Ground-space overlaps and the gap of a qutrit chain with a matrix-product ground state

On an infinite chain with the states |0⟩, |1⟩, |2⟩, Ω has amplitudes ⋯A(s₁)A(s₂)⋯, where
A(0) = [[1,−1], [0,0]]
A(1) = [[1,−1], [1,0]]
A(2) = [[0,1], [0,−1]]
In H = Σhᵢ, each h projects 2 adjacent sites on the kernel of their density matrix in Ω. Bound the bulk gap Δ.

All bounds are rounded outwards (lower ones down, upper ones up). Percentages come from the printed bounds.

The entries of A(s₁)A(s₂) give the 2-site states that occur in Ω:
(1,1): |00⟩ + |10⟩ + |21⟩
(1,2): −|00⟩ − |01⟩ + 2|02⟩ − |10⟩ − |11⟩ + 2|12⟩ − |22⟩
(2,1): |10⟩ + |11⟩ − |21⟩
(2,2): −|10⟩ − |11⟩ + |12⟩ + |22⟩
They span 4 of 9 dimensions. Products of length 2 span all 2×2 matrices and 3 sites have exactly 4 zero-energy states. So on any longer stretch those differ only by their end indices, and Ω is the infinite chain's only one.

Lower bounds. Let εₘ be the least nonzero level of m consecutive terms with open ends. Terms more than 1 apart commute, so their products are ≥ 0, and ‖h‖ ≤ 1. Squaring the block and adding its translates, as Knabe did, then gives Δ ≥ (mεₘ − 1)/(m − 1), which no length below makes positive. A semidefinite program also finds a γ for which H² − γH splits into positive m-term pieces and positive distant products, so Δ ≥ γ.
m | largest matrix | εₘ ≥ | unknowns in the program | γ | seconds
2 | 27 | 0.1344 | 11 | fails (≈ −0.21) | 0.02
3 | 81 | 0.1322 | 276 | 0.0435 | 0.1
4 | 243 | 0.1293 | 3003 | 0.0713 | 8
5 | 729 | 0.1142 | – | not run | 0.4

The transfer map E(X) = ΣA(s)XA(s)ᵀ is [[2,−2,−2,3], [1,0,−1,−1], [1,−1,0,−1], [1,0,0,1]] on X₁₁,X₁₂,X₂₁,X₂₂. From (x − 1)(x − 3)(x² + x + 3) = 0 its top eigenvalue is λ = 3, with left eigenvector L = [[2,−1], [−1,4]] and right R = [[8,1], [1,4]]. The next in modulus is 1.73e^(±0.59πi), so the correlation length is 1.82.

Inner products of n-site ground states are entries of Eⁿ:
E²: [[3,−2,−2,13], [0,−1,−2,3], [0,−2,−1,3], [3,−2,−2,4]]
E³: [[15,−4,−4,26], [0,2,1,6], [0,1,2,6], [6,−4,−4,17]]
E⁴: [[48,−26,−26,79], [9,−1,−2,3], [9,−2,−1,3], [21,−8,−8,43]]
E⁵: [[123,−70,−70,275], [18,−16,−17,33], [18,−17,−16,33], [69,−34,−34,122]]
They fix δ = ‖G_XY G_YZ − G_XYZ‖, where G projects on the zero-energy states of adjacent stretches X, Y, Z. Following Fannes, Nachtergaele and Werner, cover the chain by blocks XY of m terms, s = |X| = |Z| sites apart. Each is at least εₘ(1 − G), and those projectors add up to an operator with gap at least 1 − 2δ. Averaging over the s placements gives Δ ≥ (s/m)εₘ(1 − 2δ):
2+1+2 sites: δ ≤ 0.805, no bound
2+2+2 sites: δ ≤ 0.384, Δ ≥ (2/3)·0.1322·0.232 ≥ 0.0204
3+2+3 sites: δ ≤ 0.395, Δ ≥ (3/4)·0.1293·0.21 ≥ 0.0203
3+3+3 sites: δ ≤ 0.227, Δ ≥ (3/5)·0.1142·0.546 ≥ 0.0374
Nachtergaele's martingale method instead sorts an excitation by the leftmost site Z at which it leaves the ground space. If YZ has n sites and m terms, X is infinite and δ√n < 1, then Δ ≥ εₘ(1 − δ√n)²/m:
∞+2+1 sites: δ ≤ 0.376, δ√3 ≤ 0.652, Δ ≥ 0.1344·0.348²/2 ≥ 0.00813
∞+3+1 sites: δ ≤ 0.201, δ√4 ≤ 0.402, Δ ≥ 0.1322·0.598²/3 ≥ 0.0157
∞+4+1 sites: δ ≤ 0.127, δ√5 ≤ 0.284, Δ ≥ 0.1293·0.716²/4 ≥ 0.0165
∞+5+1 sites: δ ≤ 0.0625, δ√6 ≤ 0.154, Δ ≥ 0.1142·0.846²/5 ≥ 0.0163

One site has density matrix [[20,13,−9], [13,38,−14], [−9,−14,32]]/90. A single mode Σₓe^(ikx)(Oₓ − ⟨O⟩)Ω is orthogonal to Ω, so Δ is at most its energy f/S, where f and S are the Fourier sums over all x of ⟨O₀†HOₓ⟩ and of the connected Cₓ = ⟨O₀†Oₓ⟩. Cₓ and S come from unrounded values:
O | ⟨O⟩ | C₀, C₁, C₂ | f | k | S | Δ ≤
|0⟩⟨0| | 2/9 | 14/81, 2/81, −2/81 | 41/234 + (25/432) cos k | π/2 | 98/405 | 0.725
|0⟩⟨1| | 13/90 | 0.401, −79/8100, −23/2700 | 0.543 − (155/2808) cos k | 0 | 0.388 | 1.26
|0⟩⟨2| | −1/10 | 311/900, −1/100, −19/900 | 259/585 − (53/3120) cos k | π/2 | 89/225 | 1.12
|1⟩⟨0| | 13/90 | 0.201, −79/8100, −23/2700 | 362/1755 − (11/390) cos k | 2π/3 | 0.251 | 0.878
|1⟩⟨1| | 19/45 | 494/2025, −46/2025, −86/2025 | 449/2340 − (19/3510) cos k | 2π/3 | 143/405 | 0.552
|1⟩⟨2| | −7/45 | 671/2025, −83/4050, 2/675 | 0.372 − (32/1755) cos k | 2π/3 | 0.378 | 1.01
|2⟩⟨0| | −1/10 | 191/900, −1/100, −19/900 | 409/2340 − (11/720) cos k | π/2 | 59/225 | 0.667
|2⟩⟨1| | −7/45 | 806/2025, −83/4050, 2/675 | 238/585 − (2/351) cos k | 2π/3 | 0.4445 | 0.922
|2⟩⟨2| | 16/45 | 464/2025, −16/2025, −32/675 | 59/390 + 0.0312 cos k | 2π/3 | 128/405 | 0.430
Optimizing a plane wave of one tensor that replaces the A's on 1, 2, 3, 4, 5 sites (8, 24, 72, 216, 648 parameters, 3 s) gives Δ ≤ 0.0927, 0.0849, 0.0834, 0.0830, 0.0830 at k = 29π/48.

So 0.0713 ≤ Δ ≤ 0.0830, a width of 14% of the upper bound. Overlapping blocks reach 45% of the upper bound, and the martingale method 20%.